Which operators carry a lower bound: one B–C π bond and one C–H σ bond of the anion [CH2-]BOO with its C–H6 bond stretched to 1.45 Å

The anion CH₄BO₂⁻ (SMILES [CH2-]BOO, with its heavy atoms numbered from the left), with its C–H6 bond stretched from 1.10 to 1.45 Å. Bond lengths in Å: C–B 1.44. We keep 4 electrons in 4 localized RHF/cc-pVDZ orbitals, and freeze the other 28. Filled in the mean field: 1 = σ(C–H6), 2 = π(C–B). Empty: 3 = σ*(C–H6), 4 = π*(C–B).

Let a_p and b_p remove an up and a down electron from orbital p, and E_pq = a_p†a_q + b_p†b_q. Then H = Σ h_pq E_pq + ½ Σ (pq|rs) (E_pq E_rs − δ_qr E_ps) is defined by these rounded integrals, with h_pq = h_qp and (pq|rs) = (qp|rs) = (rs|pq). Any others are set to zero. That can drop small repulsion integrals, apart from their mean field, which we add to h. With that and the rounding, this H is only a model of the active space. Energies are in millihartree.
h11 = −1533, h22 = −1213, h33 = −1114, h44 = −719, h13 = −150, h24 = −214
(11|11) = 553, (11|22) = 345, (11|33) = 542, (11|44) = 282, (22|22) = 440, (22|33) = 395, (22|44) = 386, (33|33) = 592, (33|44) = 323, (44|44) = 439
(12|12) = 16, (13|13) = 150, (14|14) = 9, (23|23) = 16, (24|24) = 92, (34|34) = 11
(11|13) = −20, (11|24) = 81, (22|13) = 92, (22|24) = 64, (33|13) = 29, (33|24) = 103, (44|13) = 73, (44|24) = −17
(12|14) = 11, (12|23) = 14, (12|34) = 11, (13|24) = 36, (14|23) = 10, (14|34) = 9, (23|34) = 13

E₀ is the lowest energy of this finite-basis H for 4 electrons with total spin 0. ⟨H⟩ is linear in the moments γ_pq = ⟨E_pq⟩ and Γ(pq|rs) = ⟨E_pq E_rs⟩ − δ_qr γ_ps, the spin-free one- and two-electron reduced density matrices (RDMs). As H is real, we can take the state to be real, with γ_pq = γ_qp and Γ(pq|rs) = Γ(rs|pq) = Γ(qp|sr). Minimizing ⟨H⟩ over all values of the moments that meet a chosen set of necessary conditions is a semidefinite program, and gives a lower bound (the variational 2-RDM method, or bootstrap).

Our operators are the excitations E_pq, the triplet excitations M_pq = √6 b_p†a_q, the singlet pairs S_pq = b_q a_p + b_p a_q, the triplet pairs T_pq = √6 a_q a_p, the hole pairs S† and T†, and c_p = √2 a_p and c†. The square roots only clear fractions. Averaging a state over all directions of its spin leaves γ and Γ unchanged, so we always do so, for trial states too. Then γ and Γ determine the averages of our operators' products, through ⟨a_p†a_q⟩ = γ_pq/2, ⟨a_p†b_r†b_s a_q⟩ = [2Γ(pq|rs) + Γ(ps|rq)]/6 and ⟨a_p†a_r†a_s a_q⟩ = [Γ(pq|rs) − Γ(ps|rq)]/6, and the same with a and b exchanged.

The N-representability conditions that we impose are:
- Sum rules, two for the number of electrons and one for the total spin: Σ γ_pp = 4, Σ_r Γ(pq|rr) = 3γ_pq and Σ_r Γ(pr|rq) = 0.
- The square O†O has ⟨O†O⟩ ≥ 0 for every real combination O of the operators in a chosen basis, so that their moment matrix ⟨A†B⟩ is positive semidefinite. It has a block for each type of operator, and the constant 1 counts as type E. Complete blocks give the P (S, T), Q (S†, T†) and G (E, M) conditions.

For a cubic operator O, the three-body terms cancel in the anticommutator {O†, O} = O†O + OO†, which we take as its square. So ⟨{O†, O}⟩ ≥ 0 is one more condition on the same moments (Erdahl). Cubic operators in the basis get blocks of their own, with entries ⟨{A†, B}⟩. The blocks Ec and Ma hold the products E_pq c_r (spin 1/2) and M_pq a_r (spin 3/2), and if complete they give the T2 condition. Sc and Ta hold S_pq c_r (spin 1/2) and T_pq a_r (spin 3/2), and give T1. Not all are independent, as S_pq c_r + S_qr c_p + S_rp c_q = 0.

This H is small enough to diagonalize, so we do that first. To make a trial state, we take the main kets of the exact lowest state, and optimize and round their amplitudes. This trial state, which we don't normalize, gives an upper bound. In its kets, pq creates the singlet pair a_p†b_q† + a_q†b_p†, and pp creates a_p†b_p†.
ψ = 1000|11 22⟩ − 136|22 33⟩ − 125|11 44⟩ − 30|11 24⟩ + 20|12 34⟩ + 20|33 44⟩ − 14|11 33⟩ + 14|13 22⟩ − 13|13 24⟩ + 8|24 33⟩ − 5|13 44⟩ − 5|22 44⟩
Its energy is U ≈ −3186.640, and its correlation energy, counted from its first ket, is 36. The orbitals hold 1.96, 1.96, 0.04 and 0.04 electrons. By the gap we mean U minus the lower bound, and by a gain or loss a rise or fall of the lower bound. We also use E₀ to judge our progress and decide when to stop.

With every linear and quadratic operator in the basis the gap is 1.387, and we keep those throughout. We start with all 116 cubic operators as well. The bound is then −3186.656, and the gap is 0.016. The question is which of our operators the bound needs, if we let the gap grow to a limit of about 0.84. Choices are made before rounding, and ties or very near ties are broken arbitrarily. Gains, losses and computed bounds follow from the rounded gaps, so a very small gain or loss shows as zero. Moments, matrix entries, weights and other diagnostics are each rounded from unrounded values, so they can disagree in the last digits, or show as zero when small. Numbers are computed in floating point unless they are called proved. Proved bounds are rounded outwards, and the windows between them come from the printed numbers, as do percentages. By the minimizer we mean the optimal moments, taken near their analytic centre if they aren't unique.

block | operators | gap without it | gap with no other cubic block
Ec | 64 | 0.106 | 0.016
Ma | 24 | 0.016 | 0.106
Sc | 24 | 0.016 | 0.106
Ta | 4 | 0.016 | 1.387

To make the search smaller, we first try removing each whole block, largest first, and do so unless the total loss would be too great. That removes blocks Ec, Sc and Ta, which leaves a gap of 0.106. We then try removing each operator in turn, and drop M11a2, M11a3, M12a4, M23a4, M31a3, M32a4 and M33a4, which add little. That leaves a gap of 0.108. From here we remove one operator at a time. Removing an operator is like adding an infinite ε to its diagonal entry in the moment matrix. As ε grows, the bound falls at the rate Z, the operator's diagonal entry in the certificate's Gram matrix. But Z shrinks as other operators take over, at first over the range r = −Z/(dZ/dε). So Zr is a rough guide to the loss. It is usually too low, and far too low if the others can't take over fully. One extra solve gives Z and r for every operator, from the interior-point solver's Hessian on the central path at a barrier weight of gap/200. The first time, we try every removal by solving again. After that we try the four with the least Zr, five at random, and those that lost least when last tried. We take the one that loses least, and the tables show it with a random sample of the others that we tried.

With 17 operators left, the gap is 0.108. We try 17 removals, and show 9.
operator | Z | r | Zr | loss
M13a4 | 0.016 | 0.49 | 0.008 | 0.007
M21a2 | 30 | 0.00010 | 0.003 | 0.012
M21a4 | 2.8 | 0.0071 | 0.020 | 0.030
M22a3 | 74 | 0.00012 | 0.009 | 0.014
M22a4 | 34 | 0.00011 | 0.004 | 0.004
M31a4 | 1.2 | 0.0011 | 0.001 | 0.002
M41a2 | 0.034 | 1.6 | 0.054 | 0.039
M41a4 | 49 | 0.000079 | 0.004 | 0.024
M42a4 | 56 | 0.000060 | 0.003 | 0.004
We remove M31a4, which takes two electrons from σ(C–H6) and π*(C–B) and puts one into σ*(C–H6). That makes M41a4 matter more: its loss rises from 0.024 to 0.049.

With 16 operators left, the gap is 0.110. We try 10 removals, and show 6.
operator | Z | r | Zr | loss
M13a4 | 0.021 | 1.4 | 0.029 | 0.035
M22a4 | 37 | 0.00014 | 0.005 | 0.007
M32a3 | 57 | 0.00029 | 0.017 | 0.041
M41a3 | 53 | 0.00023 | 0.012 | 0.009
M42a4 | 76 | 0.000078 | 0.006 | 0.009
M43a4 | 61 | 0.000092 | 0.006 | 0.027
We remove M22a4, which takes two electrons from π(C–B) and π*(C–B) and puts one into π(C–B).

With 15 operators left, the gap is 0.117. We try 11 removals, and show 8.
operator | Z | r | Zr | loss
M11a4 | 78 | 0.00039 | 0.030 | 0.047
M21a2 | 55 | 0.00022 | 0.012 | 0.041
M22a3 | 26 | 0.00036 | 0.009 | 0.026
M31a2 | 0.0090 | 1.5 | 0.014 | 0.025
M32a3 | 61 | 0.00050 | 0.031 | 0.035
M41a4 | 54 | 0.00023 | 0.012 | 0.051
M42a4 | 117 | 0.00031 | 0.036 | 0.036
M43a4 | 26 | 0.00025 | 0.007 | 0.024
We remove M43a4, which takes two electrons from σ*(C–H6) and π*(C–B) and puts one into π*(C–B).
The new minimizer has Γ(24|33) = −0.0071 (−0.0044 in ψ; coefficient 206 in ⟨H⟩, counting every term with this moment) and Γ(24|42) = 0.00292 (0.00269 in ψ; coefficient 92 in ⟨H⟩). For A = M41a4, B = M21a2, C = M43a4 and D = M42a3,
⟨{A†, A}⟩ = 3γ44 − Γ(11|44) − 2Γ(14|41) − 3Γ(44|44) = 0.01906
⟨{A†, B}⟩ = −Γ(22|44) − 2Γ(24|42) = −0.01134, ⟨{B†, B}⟩ = 3γ22 − Γ(11|22) − 2Γ(12|21) − 3Γ(22|22) = 0.00817
⟨{A†, C}⟩ = −Γ(13|44) − 2Γ(14|43) = −0.00400, ⟨{B†, C}⟩ = 0, ⟨{C†, C}⟩ = 3γ44 − Γ(33|44) − 2Γ(34|43) − 3Γ(44|44) = 0.00825
⟨{A†, D}⟩ = Γ(12|43) − Γ(13|42) = −0.04827, ⟨{B†, D}⟩ = Γ(12|43) + 2Γ(13|42) = 0.01822, ⟨{C†, D}⟩ = Γ(23|34) − Γ(24|33) + 3Γ(24|44) = 0.0332, ⟨{D†, D}⟩ = 3γ44 + Γ(22|33) − 2Γ(22|44) − Γ(23|32) − Γ(24|42) − 2Γ(33|44) − Γ(34|43) = 0.2000
So O = A + 0.8B − 0.6C + 0.26D has ⟨{O†, O}⟩ = −0.00044, against 0.00090 in ψ.

With 14 operators left, the gap is 0.141. We try 8 removals.
operator | Z | r | Zr | loss
M13a4 | 0.021 | 1.4 | 0.029 | 0.050
M21a4 | 1.7 | 0.011 | 0.019 | 0.034
M22a3 | 2.4 | 0.00069 | 0.002 | 0.003
M31a2 | 0.0086 | 1.8 | 0.015 | 0.030
M41a3 | 60 | 0.0013 | 0.078 | 0.167
M41a4 | 97 | 0.0011 | 0.11 | 0.033
M42a3 | 4.3 | 0.010 | 0.043 | 0.048
M42a4 | 147 | 0.0037 | 0.54 | 0.136
We remove M22a3, which takes two electrons from π(C–B) and σ*(C–H6) and puts one into π(C–B).
The new minimizer has Γ(13|22) = 0.0461 (0.0484 in ψ; coefficient 184 in ⟨H⟩) and Γ(24|33) = −0.0070 (−0.0044 in ψ; coefficient 206 in ⟨H⟩). For A = M21a2, B = M22a3, C = M42a3 and D = M41a2,
⟨{A†, A}⟩ = 3γ22 − Γ(11|22) − 2Γ(12|21) − 3Γ(22|22) = 0.00812
⟨{A†, B}⟩ = 2Γ(12|23) + Γ(13|22) = −0.00541, ⟨{B†, B}⟩ = 3γ22 − 3Γ(22|22) − Γ(22|33) − 2Γ(23|32) = 0.01900
⟨{A†, C}⟩ = Γ(12|43) + 2Γ(13|42) = 0.01820, ⟨{B†, C}⟩ = 3γ24 − 3Γ(22|24) − Γ(23|34) − 2Γ(24|33) = 0.03502, ⟨{C†, C}⟩ = 3γ44 + Γ(22|33) − 2Γ(22|44) − Γ(23|32) − Γ(24|42) − 2Γ(33|44) − Γ(34|43) = 0.1999
⟨{A†, D}⟩ = 3γ24 − 2Γ(11|24) − Γ(12|41) − 3Γ(22|24) = 0.1713, ⟨{B†, D}⟩ = 2Γ(13|24) + Γ(14|23) = −0.1965, ⟨{C†, D}⟩ = Γ(12|23) − Γ(13|22) + 2Γ(13|44) + Γ(14|43) = −0.064, ⟨{D†, D}⟩ = 3γ44 + Γ(11|22) − 2Γ(11|44) − Γ(12|21) − Γ(14|41) − 2Γ(22|44) − Γ(24|42) = 5.77
So O = A + 0.4B − 0.17C − 0.02D has ⟨{O†, O}⟩ = −0.00018, against 0.00051 in ψ.

With 13 operators left, the gap is 0.144. We try 9 removals, and show 7.
operator | Z | r | Zr | loss
M13a4 | 0.021 | 1.4 | 0.029 | 0.051
M21a2 | 49 | 0.00072 | 0.035 | 0.019
M21a3 | 36 | 0.00087 | 0.031 | 0.280
M21a4 | 1.0 | 0.14 | 0.14 | 0.082
M31a2 | 0.0091 | 1.8 | 0.016 | 0.033
M41a4 | 89 | 0.0010 | 0.089 | 0.032
M42a4 | 142 | 0.0028 | 0.40 | 0.139
We remove M21a2, which takes two electrons from σ(C–H6) and π(C–B) and puts one into π(C–B). That makes M42a3 matter more: its loss rises from 0.055 to 0.076.
The new minimizer has this moment matrix. For A = M21a2, B = M21a4, C = M42a3 and D = M41a2,
⟨{A†, A}⟩ = 3γ22 − Γ(11|22) − 2Γ(12|21) − 3Γ(22|22) = 0.00729
⟨{A†, B}⟩ = Γ(11|24) − Γ(12|41) − 3Γ(22|24) = 0.0323, ⟨{B†, B}⟩ = 3γ22 − 2Γ(11|22) + Γ(11|44) − Γ(12|21) − Γ(14|41) − 2Γ(22|44) − Γ(24|42) = 0.200
⟨{A†, C}⟩ = Γ(12|43) + 2Γ(13|42) = 0.0183, ⟨{B†, C}⟩ = 0, ⟨{C†, C}⟩ = 3γ44 + Γ(22|33) − 2Γ(22|44) − Γ(23|32) − Γ(24|42) − 2Γ(33|44) − Γ(34|43) = 0.200
⟨{A†, D}⟩ = 3γ24 − 2Γ(11|24) − Γ(12|41) − 3Γ(22|24) = 0.172, ⟨{B†, D}⟩ = −3Γ(24|24) = 0.73, ⟨{C†, D}⟩ = Γ(12|23) − Γ(13|22) + 2Γ(13|44) + Γ(14|43) = −0.06, ⟨{D†, D}⟩ = 3γ44 + Γ(11|22) − 2Γ(11|44) − Γ(12|21) − Γ(14|41) − 2Γ(22|44) − Γ(24|42) = 5.77
So O = A − 0.1B − 0.1C − 0.02D has ⟨{O†, O}⟩ = −0.00072, against 0.00020 in ψ.

With 12 operators left, the gap is 0.163. We try 9 removals.
operator | Z | r | Zr | loss
M11a4 | 51 | 0.0017 | 0.087 | 0.246
M12a3 | 4.5 | 0.019 | 0.086 | 0.184
M13a4 | 0.021 | 1.7 | 0.036 | 0.066
M21a3 | 26 | 0.0068 | 0.18 | 0.352
M31a2 | 0.0084 | 1.9 | 0.016 | 0.030
M32a3 | 79 | 0.0061 | 0.48 | 0.373
M41a3 | 82 | 0.011 | 0.90 | 0.345
M41a4 | 91 | 0.0037 | 0.34 | 0.076
M42a3 | 5.7 | 0.046 | 0.26 | 0.076
We remove M31a2, which takes two electrons from σ(C–H6) and π(C–B) and puts one into σ*(C–H6). That makes M12a3 matter more: its loss rises from 0.184 to 0.373.
The new minimizer has Γ(34|43) = 0.0017 (0.0013 in ψ; coefficient 11 in ⟨H⟩) and Γ(22|33) = 0.0763 (0.0753 in ψ). For A = M42a4, B = M32a3, C = M21a3 and D = M31a2,
⟨{A†, A}⟩ = 3γ44 − Γ(22|44) − 2Γ(24|42) − 3Γ(44|44) = 0.00481
⟨{A†, B}⟩ = −Γ(33|44) − 2Γ(34|43) = −0.00811, ⟨{B†, B}⟩ = 3γ33 − Γ(22|33) − 2Γ(23|32) − 3Γ(33|33) = 0.01463
⟨{A†, C}⟩ = 0, ⟨{B†, C}⟩ = −3Γ(12|32) = −0.00095, ⟨{C†, C}⟩ = 3γ22 − 2Γ(11|22) + Γ(11|33) − Γ(12|21) − Γ(13|31) − 2Γ(22|33) − Γ(23|32) = 0.0022
⟨{A†, D}⟩ = Γ(13|44) + 2Γ(14|43) = 0.0046, ⟨{B†, D}⟩ = Γ(12|23) − Γ(13|22) + 3Γ(13|33) = −0.095, ⟨{C†, D}⟩ = −3Γ(23|23) = 0.101, ⟨{D†, D}⟩ = 3γ33 + Γ(11|22) − 2Γ(11|33) − Γ(12|21) − Γ(13|31) − 2Γ(22|33) − Γ(23|32) = 5.77
So O = A + 0.6B − 0.5C + 0.02D has ⟨{O†, O}⟩ = −0.00034, against 0.00028 in ψ.

With 11 operators left, the gap is 0.193. We try 8 removals, and show 7.
operator | Z | r | Zr | loss
M11a4 | 55 | 0.0017 | 0.094 | 0.288
M12a3 | 5.5 | 0.034 | 0.19 | 0.373
M13a4 | 0.032 | 1.8 | 0.058 | 0.113
M41a2 | 0.038 | 2.1 | 0.080 | 0.063
M41a4 | 86 | 0.0027 | 0.23 | 0.066
M42a3 | 5.4 | 0.036 | 0.19 | 0.066
M42a4 | 154 | 0.024 | 3.7 | 0.390
We remove M41a2, which takes two electrons from σ(C–H6) and π(C–B) and puts one into π*(C–B). That makes M11a4 matter more: its loss rises from 0.288 to 0.612.
The new minimizer has Γ(11|44) = 0.0681 (0.0668 in ψ) and γ24 = −0.0551 (−0.0530 in ψ; coefficient −428 in ⟨H⟩). For A = M41a4, B = M42a3, C = M21a4 and D = M41a2,
⟨{A†, A}⟩ = 3γ44 − Γ(11|44) − 2Γ(14|41) − 3Γ(44|44) = 0.01917
⟨{A†, B}⟩ = Γ(12|43) − Γ(13|42) = −0.0491, ⟨{B†, B}⟩ = 3γ44 + Γ(22|33) − 2Γ(22|44) − Γ(23|32) − Γ(24|42) − 2Γ(33|44) − Γ(34|43) = 0.201
⟨{A†, C}⟩ = 3γ24 − 2Γ(11|24) − Γ(12|41) − 3Γ(24|44) = −0.0379, ⟨{B†, C}⟩ = 0, ⟨{C†, C}⟩ = 3γ22 − 2Γ(11|22) + Γ(11|44) − Γ(12|21) − Γ(14|41) − 2Γ(22|44) − Γ(24|42) = 0.200
⟨{A†, D}⟩ = Γ(11|24) − Γ(12|41) − 3Γ(24|44) = −0.181, ⟨{B†, D}⟩ = Γ(12|23) − Γ(13|22) + 2Γ(13|44) + Γ(14|43) = −0.073, ⟨{C†, D}⟩ = −3Γ(24|24) = 0.74, ⟨{D†, D}⟩ = 3γ44 + Γ(11|22) − 2Γ(11|44) − Γ(12|21) − Γ(14|41) − 2Γ(22|44) − Γ(24|42) = 5.77
So O = A + 0.25B + 0.1C + 0.02D has ⟨{O†, O}⟩ = −0.0011, against 0.00015 in ψ.

With 10 operators left, the gap is 0.256. We try 6 removals, and show 5.
operator | Z | r | Zr | loss
M12a3 | 8.8 | 0.10 | 0.88 | 0.657
M21a3 | 32 | 0.0047 | 0.15 | 0.334
M21a4 | 0.56 | 0.026 | 0.015 | 0.003
M41a4 | 15 | 0.0011 | 0.017 | 0.003
M42a3 | 0.94 | 0.016 | 0.015 | 0.003
We remove M21a4, which takes two electrons from σ(C–H6) and π*(C–B) and puts one into π(C–B).
The new minimizer has Γ(11|24) = −0.0999 (−0.1017 in ψ; coefficient 162 in ⟨H⟩) and Γ(44|44) = 0.0314 (0.0309 in ψ). For A = M41a4, B = M42a3 and C = M21a4,
⟨{A†, A}⟩ = 3γ44 − Γ(11|44) − 2Γ(14|41) − 3Γ(44|44) = 0.01886
⟨{A†, B}⟩ = Γ(12|43) − Γ(13|42) = −0.0492, ⟨{B†, B}⟩ = 3γ44 + Γ(22|33) − 2Γ(22|44) − Γ(23|32) − Γ(24|42) − 2Γ(33|44) − Γ(34|43) = 0.200
⟨{A†, C}⟩ = 3γ24 − 2Γ(11|24) − Γ(12|41) − 3Γ(24|44) = −0.0384, ⟨{B†, C}⟩ = 0, ⟨{C†, C}⟩ = 3γ22 − 2Γ(11|22) + Γ(11|44) − Γ(12|21) − Γ(14|41) − 2Γ(22|44) − Γ(24|42) = 0.199
So O = A + 0.25B + 0.2C has ⟨{O†, O}⟩ = −0.00064, against 0.0023 in ψ.

Next we remove these, with the gap after each: M41a4 → 0.259; M42a3 → 0.259.

With 7 operators left, the gap is 0.259. We try 6 removals.
operator | Z | r | Zr | loss
M11a4 | 110 | 0.010 | 1.1 | 0.796
M12a3 | 9.4 | 0.16 | 1.5 | 0.798
M13a4 | 0.051 | 3.8 | 0.19 | 0.279
M21a3 | 35 | 0.0052 | 0.18 | 0.347
M32a3 | 55 | 0.0049 | 0.27 | 0.361
M41a3 | 83 | 0.0086 | 0.71 | 0.370
We remove M13a4, which takes two electrons from σ*(C–H6) and π*(C–B) and puts one into σ(C–H6).
The new minimizer has Γ(12|43) = −0.0289 (−0.0257 in ψ; coefficient 22 in ⟨H⟩) and Γ(11|13) = 0.040 (0.031 in ψ; coefficient −40 in ⟨H⟩). For A = M11a4, B = M12a3 and C = M13a4,
⟨{A†, A}⟩ = 3γ11 − 3Γ(11|11) − Γ(11|44) − 2Γ(14|41) = 0.0152
⟨{A†, B}⟩ = Γ(12|43) − Γ(13|42) = −0.0512, ⟨{B†, B}⟩ = 3γ11 − 2Γ(11|22) − 2Γ(11|33) − Γ(12|21) − Γ(13|31) + Γ(22|33) − Γ(23|32) = 0.202
⟨{A†, C}⟩ = −3Γ(11|13) + Γ(13|44) − Γ(14|43) = −0.120, ⟨{B†, C}⟩ = 2Γ(11|24) + Γ(12|41) + Γ(23|34) − Γ(24|33) = −0.15, ⟨{C†, C}⟩ = 3γ11 − 2Γ(11|33) − 2Γ(11|44) − Γ(13|31) − Γ(14|41) + Γ(33|44) − Γ(34|43) = 5.77
So O = A + 0.3B + 0.03C has ⟨{O†, O}⟩ = −0.0020, against 0.0011 in ψ.

With 6 operators left, the gap is 0.538. We try 6 removals, and show 5.
operator | Z | r | Zr | loss
M11a4 | 75 | 0.014 | 1.1 | 0.628
M12a3 | 8.1 | 0.15 | 1.2 | 0.574
M32a3 | 45 | 0.0049 | 0.22 | 0.251
M41a3 | 75 | 0.0056 | 0.42 | 0.296
M42a4 | 86 | 0.0032 | 0.28 | 0.305
We remove M32a3, which takes two electrons from π(C–B) and σ*(C–H6) and puts one into σ*(C–H6).
The new minimizer has Γ(33|44) = 0.013 (0.005 in ψ). For A = M41a3, B = M42a4 and C = M32a3,
⟨{A†, A}⟩ = 3γ44 + Γ(11|33) − 2Γ(11|44) − Γ(13|31) − Γ(14|41) − 2Γ(33|44) − Γ(34|43) = 0.0009
⟨{A†, B}⟩ = Γ(12|34) − Γ(14|32) = −0.0006, ⟨{B†, B}⟩ = 3γ44 − Γ(22|44) − 2Γ(24|42) − 3Γ(44|44) = 0.003
⟨{A†, C}⟩ = −2Γ(12|34) − Γ(14|32) = 0.0058, ⟨{B†, C}⟩ = −Γ(33|44) − 2Γ(34|43) = −0.0074, ⟨{C†, C}⟩ = 3γ33 − Γ(22|33) − 2Γ(23|32) − 3Γ(33|33) = 0.015
So O = A − 0.8B − 0.7C has ⟨{O†, O}⟩ = −0.0053, against 0.00092 in ψ.

Every removal that we try now would take the gap past our limit, so we stop. A check of all the removals shows that the cheapest, of M21a3, would raise it to 0.955. We end with these 5 cubic operators, for which the bound is −3187.429 and the gap is 0.789:
Block Ma: M11a4, M12a3, M21a3, M41a3, M42a4

Losses don't add. Two operators that can stand in for each other lose more together than the sum, and two that need each other lose less. We try all 10 pairs that share an orbital or a block. These are the three that lose most relative to the sum, the two that lose least, and one more at random:
A | B | without A | without B | without both
M11a4 | M12a3 | 0.538 | 0.484 | 0.560
M11a4 | M41a3 | 0.538 | 0.183 | 0.596
M11a4 | M42a4 | 0.538 | 0.369 | 0.539
M12a3 | M21a3 | 0.484 | 0.166 | 0.561
M12a3 | M41a3 | 0.484 | 0.183 | 0.528
M21a3 | M42a4 | 0.166 | 0.369 | 0.457

For comparison, a greedy search upwards from no cubic operators picks these, with the gap after each: M22a4, M31a4 and M32a3 → 0.888; M31a2 → 0.769; M11a2 → 0.662.

The dual solution is a certificate: it writes ⟨H⟩ as the bound plus nonnegative terms, such as weighted squares. A term's slack is its value in ψ, so the slacks add up to the gap and show where the bound, or ψ, falls short. In a tight certificate, an operator's square can therefore have a large weight only if the operator nearly annihilates ψ. A certificate's split into squares isn't unique, so squares that we quote in different places can come from different splits.

The sum-of-squares certificate for the conditions that we chose, rounded to rational numbers and verified in exact arithmetic, proves E₀ ≥ −3187.429. These are some of its main squares:
weight | operator | slack
176 | E13 + 0.34 E24 − 0.29 E11 + 0.48 + … | 0.09
140 | E24 + 0.23 E33 + 0.17 E11 − 0.44 + … | 0.07
64 | M13 − 0.29 M44 − 0.29 M22 − 0.14 M31 + … | 0.05
60 | S11† + 0.25 S22† − 0.15 S13† + 0.14 S33† + … | 0.02
67 | M11a4 + 0.58 M42a4 + 0.28 M12a3 + … | 0.07
59 | M21a3 − 0.92 M41a3 + 0.11 M12a3 + … | 0.07
To see why M13 and M31 go together, note that M13|22 33⟩ = −M31|11 22⟩. These kets have amplitudes −136 and 1000 in ψ, so they cancel in M13 − 0.14 M31. Its square averages to 0.0026 in ψ, against 0.11 for M13 alone.
Note that S11†|22 33⟩ = S33†|11 22⟩. These kets have amplitudes −136 and 1000 in ψ, so they cancel in S11† + 0.14 S33†. Its square averages to 0.00029 in ψ, against 0.073 for S11† alone.
Since M21a3 puts an electron into the nearly full π(C–B), and its adjoint puts an electron into the nearly full σ(C–H6), both nearly annihilate ψ, and its square averages to only 0.0013 there.

With the trial state, we have proved −3187.429 ≤ E₀ ≤ −3186.639, a window of 0.790, or 2.2% of ψ's correlation energy. Our earlier diagonalization gave E₀ ≈ −3186.641, so the lower bound is off by 0.788 and the upper by 0.002.